Bounds on the addition energy of a 10-site piece of the triangular lattice in the Hubbard model

The sites, with one orbital each, lie on a triangular grid:

 1   2
   3   4   5
 6   7   8   9
      10

The 17 nearest-neighbour bonds are 1–2–3–4–5, 6–7–8–9, 1–3, 2–4, 3–6, 3–7, 4–7, 4–8, 5–8, 5–9, 7–10 and 8–10. The Hamiltonian is H = −t Σ hᵢⱼ + U Σ nᵢ↑nᵢ↓, where hᵢⱼ = Σσ (c†ᵢσ cⱼσ + h.c.) hops along a bond. Here t = 1 and U = 4, so energies are in units of t.

E(N) is the lowest energy of this finite lattice model with N electrons and any spin. We bound Δ = E(7) + E(5) − 2E(6).

Bounds are rounded outwards (lower ones down, upper ones up). Differences and percentages come from the printed numbers.

The one-electron levels are −3.870, −2.170, −1.261, −0.311, −0.044, 1, 1.181, 1.481, 1.820 and 2.174, so six free electrons close a shell below a gap of 0.950. Site by site, the frontier orbitals are (0.29, 0.37, −0.01, 0.19, 0.37, −0.39, −0.48, −0.01, 0.29, −0.39) at −1.261 and (0.26, 0.26, −0.18, 0, −0.26, −0.58, 0, 0.18, −0.26, 0.58) at −0.311.

energy | N = 5 | N = 6 | N = 7 | second difference
free electrons | −13.341 | −14.602 | −14.913 | 0.950
least interaction energy | 0 | 0 | 0 | 0
best determinant found (upper bounds) | −10.898 | −11.050 | −10.492 | 0.710
Lanczos vector (upper bounds) | −11.570 | −12.039 | −11.606 | 0.902

The Lanczos vectors have spins 1/2, 0 and 1/2. To prove Δ > 0, lower bounds on E(5) and E(7) must add up to more than 2×(−12.039) = −24.078. For each N we minimize ⟨H⟩ over moments for which ⟨A†B⟩ is a positive semidefinite matrix and ⟨A†(Σnᵢ − N)⟩ = 0, averaging over the symmetry (1↔9, 2↔5, 3↔8, 6↔10), and verify the dual solution in interval arithmetic. For N = 5 and 7 every multiplet has a member with total Sᶻ = ½, so that is fixed too. Rung 0 draws A and B from 1, cᵢσ, nᵢ, nᵢ↑nᵢ↓, cᵢ↑cᵢ↓ and the spins Sᵢ, and each later rung adds a family, all together with adjoints, spin-rotated images and i ↔ j.

rung | added | most moments | seconds | E(5) ≥ | E(6) ≥ | E(7) ≥ | Δ ≥ | Δ ≤
0 | – | 331 | 0.3 | −13.341 | −14.603 | −14.914 | −4.177 | 6.030
1 | nᵢ↓cᵢ↑ on the 10 sites | 473 | 0.3 | −12.067 | −12.646 | −12.440 | −0.429 | 2.116
2 | Sᶻᵢcⱼ↑ + S⁻ᵢcⱼ↓ on the 17 bonds | 1556 | 5.1 | −11.745 | −12.236 | −11.943 | 0.390 | 1.296
3 | c†ᵢσ cⱼσ′ and cᵢσ cⱼσ′ on the 17 bonds | 2899 | 23 | −11.702 | −12.210 | −11.916 | 0.460 | 1.244
4 | c†ⱼ↓cᵢ↑cᵢ↓ on the 17 bonds | 4474 | 57 | −11.669 | −12.169 | −11.857 | 0.552 | 1.162

Rung 2 is the first to prove Δ > 0. By the last, six electrons are favoured over both 5 and 7 for every chemical potential between −12.039 + 11.669 = −0.370 and −11.857 + 12.039 = 0.182. The last brackets on the three energies are 0.099, 0.130 and 0.251 wide, which makes that on Δ 0.610 wide, or 68% of the trial states' |Δ|.

Rung 3 gives these bounds when it is told less about the sector.

rung 3 with | E(5) ≥ | E(6) ≥ | E(7) ≥ | Δ ≥ | Δ ≤
no condition on Sᶻ | −11.779 | −12.210 | −11.971 | 0.328 | 1.244
only ⟨Σnᵢ⟩ = N | −11.779 | −12.211 | −11.972 | 0.327 | 1.246

These are some of the last rung's uncertified moments, with the symmetry-averaged trial states' in brackets.

moment | N = 5 | N = 6 | N = 7
⟨n₁⟩ | 0.449 (0.455) | 0.549 (0.552) | 0.697 (0.668)
⟨n₂⟩ | 0.534 (0.541) | 0.623 (0.633) | 0.682 (0.713)
⟨n₃⟩ | 0.610 (0.621) | 0.638 (0.641) | 0.668 (0.665)
⟨n₄⟩ | 0.473 (0.463) | 0.527 (0.509) | 0.612 (0.516)
⟨n₆⟩ | 0.393 (0.373) | 0.589 (0.574) | 0.781 (0.810)
⟨n₇⟩ | 0.555 (0.556) | 0.674 (0.691) | 0.734 (0.772)
Σ⟨nᵢ↑nᵢ↓⟩ | 0.262 (0.298) | 0.373 (0.414) | 0.459 (0.530)

Around other electron numbers, rung 2 gives:

N | E(N) ≥ | E(N) ≤ | Δ ≥ | trial Δ | Δ ≤
2 | −7.366 | −7.349 | – | – | –
3 | −9.308 | −9.254 | 0.228 | 0.362 | 0.470
4 | −10.914 | −10.797 | 0.541 | 0.770 | 1.004
5 | −11.745 | −11.570 | −0.010 | 0.304 | 0.654
6 | −12.236 | −12.039 | 0.390 | 0.902 | 1.296
7 | −11.943 | −11.606 | −0.336 | 0.340 | 1.014
8 | −11.312 | −10.833 | −0.277 | 0.576 | 1.534
9 | −10.000 | −9.484 | −0.286 | 0.781 | 1.813
10 | −7.942 | −7.354 | – | – | –